Consistent marginals for a spin-½ chain with XX, YY and Z terms

Each site n ∈ ℤ has a spin ½, with Pauli matrices Xₙ, Yₙ, Zₙ, and

H = Σₙ [−XₙXₙ₊₁ − 0.25 YₙYₙ₊₁ − 2 Zₙ].

Bound the ground-state energy per site, e, by requiring a cluster's density matrix to look translation invariant.

Gaps and percentages come from the printed, rounded numbers.

On sites 1, 2, 3, sharing each term equally among its copies gives

K = −(1/2) (X₁X₂ + X₂X₃) − (1/8) (Y₁Y₂ + Y₂Y₃) − (2/3) (Z₁ + Z₂ + Z₃),

whose translates add up to H. The sectors of K begin at −2.1126 for even parity of the number of steps down from all spins up and −1.591 for odd. The lowest is a root of 144λ³ + 96λ² − 473λ − 70. So e ≥ −2.1126 (bounds are verified and rounded outwards). Averaged over translations, the true state has the same reduced density matrix (marginal) on sites 1, 2 and on 2, 3, and minimizing ⟨K⟩ under that condition raises the bound to −2.0972. To see what matters, each row below requires one more operator to have the same mean on all its copies in the cluster. Each was picked for its gain and simplicity, from up to 13 tried at that step.

operator | copies' means in the previous optimal density matrix | e ≥ | part of the full gain so far
Zₙ | 0.948, 0.914, 0.948 | −2.0972 | 100%

The multipliers of these conditions add terms that cancel between translates. Rounded, they give the certificate

K′ = −0.5 X₁X₂ − 0.5 X₂X₃ − 0.125 Y₁Y₂ − 0.125 Y₂Y₃ − 0.25 Z₁ − 1.5 Z₂ − 0.25 Z₃.

On ↑↑↑, ↑↓↓, ↓↑↓, ↓↓↑ the matrix is [[−2, −0.375, 0, −0.375], [−0.375, 1.5, −0.625, 0], [0, −0.625, −1, −0.625], [−0.375, 0, −0.625, 1.5]]. The sectors of K′ begin at −(1 + √249)/8 ≈ −2.0975 for even parity and −1.847 for odd. So e ≥ −2.0975. The last row's −2.0972 uses the multipliers before rounding, in a separate certificate.

On sites 1…4, equal shares give −2.1021, and equal marginals on 1, 2, 3 and on 2, 3, 4 give −2.0840.

operator | copies' means in the previous optimal density matrix | e ≥ | part of the full gain so far
Zₙ | 0.958, 0.921, 0.921, 0.958 | −2.0886 | 75%
XₙXₙ₊₁ | 0.28, 0.20, 0.28 | −2.0840 | 100%

Rounded, the multipliers of these conditions give

K″ = −0.3 X₁X₂ − 0.4 X₂X₃ − 0.3 X₃X₄ − 0.1 Y₁Y₂ − 0.05 Y₂Y₃ − 0.1 Y₃Y₄ − 0.1 Z₁ − 0.9 Z₂ − 0.9 Z₃ − 0.1 Z₄.

The sectors of K″ begin at −2.08413 for even parity and −1.998 for odd. So e ≥ −2.0842. The last row's −2.0840 uses the multipliers before rounding, in a separate certificate.

Matrix-product states of bond dimension χ give e ≤ −2.07620 (χ = 2) and −2.07622 (χ = 4 to 32). The best product state found has −2.00000, so the correlation energy is about 0.07622. The table's three lower bounds impose no condition, equal means for the terms of H, and equal marginals. The gap from the third to −2.07622 is given relative to the correlation energy.

cluster | states | no condition | terms of H | marginals | gap | time
1, 2, 3 | 8 | −2.1126 | −2.0972 | −2.0972 | 28% | 0.02 s
1…4 | 16 | −2.1021 | −2.0840 | −2.0840 | 10% | 0.03 s
1…5 | 32 | −2.097 | −2.0793 | −2.0793 | 4.0% | 0.03 s
1…6 | 64 | −2.093 | −2.0775 | −2.0775 | 1.7% | 0.06 s
1…7 | 128 | −2.090 | −2.07677 | −2.07676 | 0.71% | 0.5 s

Hence −2.07676 ≤ e ≤ −2.07622. The lower bound comes from the marginals on sites 1…7, by a separate certificate that is not printed. On sites 1…7, operators outside H close 2% of the gap left at −2.07677.

uncertified mean | optimum on 3 spins | on 7 | trial state
XₙXₙ₊₁ | 0.279 | 0.216 | 0.212
YₙYₙ₊₁ | −0.215 | −0.181 | −0.181
Zₙ | 0.936 | 0.953 | 0.955

The optimum has entropy under 0.01 bits on sites 1, 2, 3 but 0.20 on 1, 2, a drop that no translation-invariant state can have. On 1…7 the drop is 0.16 bits.

With coefficient g on O = Zₙ, equal marginals within sites 1…6 and freshly optimized trial states with χ ≤ 16 give:

g | e ≥ | e ≤ | product state | gap | ⟨O⟩ at the optimum | in the trial state
−0.5 | −1.0736 | −1.0718 | −1.0625 | 19% | 0.229 | 0.227
−1 | −1.250001 | −1.249999 | −1.250000 | too little correlation energy | 0.493 | 0.500
−2 | −2.0775 | −2.07622 | −2.00000 | 1.7% | 0.952 | 0.955
−3 | −3.04862 | −3.04846 | −3.00000 | 0.33% | 0.982 | 0.983
−4 | −4.035841 | −4.035806 | −4.000000 | 0.098% | 0.991 | 0.991